An electron in a disc with a magnetic field and a Neumann wall: Temple and Lehmann bounds

In effective atomic units, H = ½(−i∇ + A)² acts in the 2D continuum region r < 0.5, with ∂ψ/∂r = 0 at r = 0.5. The vector potential A_φ = 4r describes a uniform field B = 8. States go as e^(imφ). Enclose E, the lowest level with m = 0. Levels are counted within that sector.

Bounds, including intermediate ones, are rounded outwards (lower ones down, upper ones up). Gaps come from the printed numbers.

If E < ρ ≤ E₂, the second level, then (H − E)(H − ρ) ≥ 0. That gives Temple's E ≥ ⟨H⟩ − variance/(ρ − ⟨H⟩) whenever ⟨H⟩ < ρ. Here ½(m/r + A_φ)² = 8r². Since 8r² ≥ 0, and the second level without it is at least 29.36, E₂ ≥ 29.36. Rounding down, take ρ = 29.

Put r = ½x and write the radial function as f(x). On 0 < x < 1,
  Hf = [−2x f″ − 2f′ + 2x³ f]/x.
The measure is x dx, and f needs f′(1) = 0. The first three basis functions are
  f₁ = 1,  Hf₁ = 2x²
  f₂ = 2x² − x⁴,  Hf₂ = −16 + 32x² + 4x⁴ − 2x⁶
  f₃ = 3x⁴ − 2x⁶,  Hf₃ = −96x² + 144x⁴ + 6x⁶ − 4x⁸
i, j | ⟨fᵢ, fⱼ⟩ | ⟨fᵢ, Hfⱼ⟩ | ⟨Hfᵢ, Hfⱼ⟩
1, 1 | 1/2 | 1/2 | 2/3
1, 2 | 1/3 | 5/12 | 49/15
2, 2 | 4/15 | 17/10 | 1718/35
1, 3 | 1/4 | 7/20 | 68/15
2, 3 | 13/60 | 403/210 | 2167/30
3, 3 | 13/70 | 94/35 | 51841/315

Alone, f₁ has ⟨H⟩ = 1 ≈ 1.000000 and variance 0.33333. Subtracting 0.33333/28 ≈ 0.011905 gives E ≥ 0.9880.
The 2×2 secular equation 16ε² − 508ε + 487 = 0 has roots 0.98950 and 30.761 (rounded up), so E ≤ 0.98950. Lehmann's vector, which maximizes the Temple bound, is near
  f = 17f₁ − f₂ = 17 − 2x² + x⁴,
  Hf = 16 + 2x² − 4x⁴ + 2x⁶,
with ⟨H⟩ = 3961/4003 ≈ 0.98950787 and variance 2.825e-4. Subtracting 2.825e-4/28.01 ≈ 0.00001009 gives E ≥ 0.9894977.
The 3×3 secular equation 175ε³ − 24815ε² + 606776ε − 576277 = 0 has roots 0.98950, 30.046 and 110.77 (rounded up), so E ≤ 0.98950. Lehmann's vector is near
  f = 1274f₁ − 78f₂ + f₃ = 1274 − 156x² + 81x⁴ − 2x⁶,
  Hf = 1248 − 44x² − 168x⁴ + 162x⁶ − 4x⁸,
with ⟨H⟩ ≈ 0.9894987215 and variance 8.540e-6. Subtracting 8.540e-6/28.01 ≈ 0.0000003049 gives E ≥ 0.989498416.

The gap is given relative to Δ = E₂ − E ≈ 29.0:
functions | Ritz upper | Temple with Ritz's vector | Lehmann lower | gap/Δ | seconds
1 | 1.001 | 0.988 | 0.988 | 4.5e-4 | 0.001
2 | 0.9894996 | 0.9894959 | 0.9894978 | 6.2e-8 | 0.002
3 | 0.98949861 | 0.98949835 | 0.98949842 | 6.6e-9 | 0.003

The lower bound that each floor gives, with three functions (the last is min Hψ/ψ for a polynomial with one node):
floor | ρ | Lehmann
potential's minimum | 29.36 | 0.989498427
local energy | 30 | 0.989498520
That improves the best lower bound to 0.989498520.

Local-energy bounds on the same level as the outer wall moves:
outer wall's r | lower | upper
0.35 | 0.488 | 0.489
0.45 | 0.804 | 0.805
0.5 | 0.989 | 0.990
0.65 | 1.638 | 1.639
Enlarging the cavity from 0.35 to 0.45 raises the level, which couldn't happen with ψ = 0 on that wall.